15 pairs in 30 levels of a rectangular box, with a coupling of finite range in energy

A grain has 30 twofold levels at ε₁, …, ε₃₀ = 0, 0.9, 2.7, 4.5, 5.9, 6.9, 8.7, 9.6, 10, 10.5, 13, 14.5, 15.6, 16.5, 16.9, 17.2, 18.7, 19, 19.2, 19.8, 22.9, 23.1, 24, 24, 25.2, 25.6, 26.5, 28.5, 28.9, 29. With b_i† creating a pair in level i and n_i = b_i†b_i = 0 or 1, H = Σ 2ε_i n_i − Σ G_ij b_i†b_j, where G_ij = 1.6 for |i − j| ≤ 4 and 0 beyond. Bound the lowest energy E of 30 electrons that are all paired (1.6×10⁸ states).

Bounds are rounded outwards (lower ones down, upper ones up). Gaps come from the printed numbers.

The best single filling of 15 levels gives E ≤ 272.4 − 24 = 248.4. Second-order perturbation theory lowers that by 1.6²/0.6 + 1.6²/1.4 + 1.6²/3.2 + 1.6²/3.6 + … (10 terms) ≈ 10.753, to 237.647, which the bounds below show to be over E. ⟨H⟩ is linear in the positive matrix P_ij = ⟨b_i†b_j⟩ of trace 15, and a single pair's energies are ≥ −4.90, 0.64, 3.46, 6.70, …, so E ≥ 15·(−4.90) = −73.50. Yang's cap of 15·16/30 = 8 on P's eigenvalues gives E ≥ 8·(−4.90) + 7·0.64 ≥ −34.72.

Projected BCS gives E ≤ 230.723, a gain of 17.677 on the single filling, and gaps are shares of that. Minimizing ⟨H⟩ under more and more conditions that every state obeys (⪰ 0 marks a Gram matrix) gives lower bounds:
(1) P ⪰ 0, ⟨n_i⟩ ≤ 1 and Σ⟨n_i⟩ = 15 (465 moments, 0.3 s): E ≥ 79.305, gap 857%. This optimum has |P(1,2)| = 1.00, above √((1 − ⟨n₁⟩)(1 − ⟨n₂⟩)) = √((1 − 1.00)(1 − 1.00)), which (2) forbids.
(2) Holes, ⟨b_i b_j†⟩ ⪰ 0 (465 moments, 0.4 s): E ≥ 208.273, gap 127%.
(3) Positive density matrices for all 435 sets of two levels (900 moments, 1 s): E ≥ 208.273, no gain to these digits.
(4) ⟨n_i n_j⟩ ⪰ 0 and Σ_j ⟨n_i n_j⟩ = 15⟨n_i⟩ (900 moments, 2 s): E ≥ 226.927, gap 21%. This optimum violates (5), with the eigenvalue −0.17 at k = 13.
(5) The 60 matrices ⟨m b_i†b_j + (1 − m) b_j b_i†⟩ ⪰ 0, with m = n_k or 1 − n_k and i, j ≠ k (900 moments, 5 s): E ≥ 227.160, gap 20%.
At (5), dropping (2) gives 227.152, (3) gives 210.022 and (4) gives 222.465.

Some of the moments at some of these optima (uncertified), beside the trial states':
optimum | (1) | (2) | (4) | (5) | projected BCS
⟨n₁⟩ | 1.00 | 1.00 | 1.00 | 1.00 | 1.00
⟨n₁₂⟩ | 1.00 | 0.50 | 0.63 | 0.68 | 0.72
⟨n₁₃⟩ | 1.00 | 0.50 | 0.58 | 0.58 | 0.61
⟨n₁₄⟩ | 0.76 | 0.50 | 0.52 | 0.51 | 0.53
⟨n₁₅⟩ | 0.53 | 0.50 | 0.50 | 0.49 | 0.50
⟨n₁₆⟩ | 0.36 | 0.50 | 0.47 | 0.48 | 0.48
⟨n₁₇⟩ | 0.17 | 0.50 | 0.39 | 0.37 | 0.37
⟨n₁₈⟩ | 0.10 | 0.50 | 0.39 | 0.35 | 0.34
⟨n₁₉⟩ | 0.05 | 0.50 | 0.36 | 0.34 | 0.31
⟨n₃₀⟩ | 0.00 | 0.0003 | 0.0002 | 0.0002 | 8×10⁻⁵
P(15,1) | 0.73 | 0.01 | 0.002 | 0.002 | 0.002
P(15,14) | 0.63 | 0.50 | 0.33 | 0.30 | 0.28
P(15,16) | 0.44 | 0.50 | 0.30 | 0.30 | 0.28
P(15,17) | 0.30 | 0.50 | 0.24 | 0.28 | 0.27
P(15,30) | 0.0005 | 0.01 | 0.004 | 0.004 | 0.005
P's top eigenvalue | 15.00 | 6.37 | 2.99 | 2.93 | 3.06

So E is 227.160 to 230.723, with the lower bound from step (5), whose own certificate isn't printed. Other sectors are bounded by separate runs of step (5) and of the trial states. With levels 15 and 16 blocked by single electrons (energy 16.9 + 17.2) and 14 pairs in the rest, the total is 241.746 to 244.178. Breaking that pair changes the energy by 11.023 to 17.018, against 0.3 without interaction. With levels 14 and 16 blocked by single electrons (energy 16.5 + 17.2) and 14 pairs in the rest, the total is 241.417 to 243.763. Breaking that pair changes the energy by 10.694 to 16.603, against 0.7 without interaction.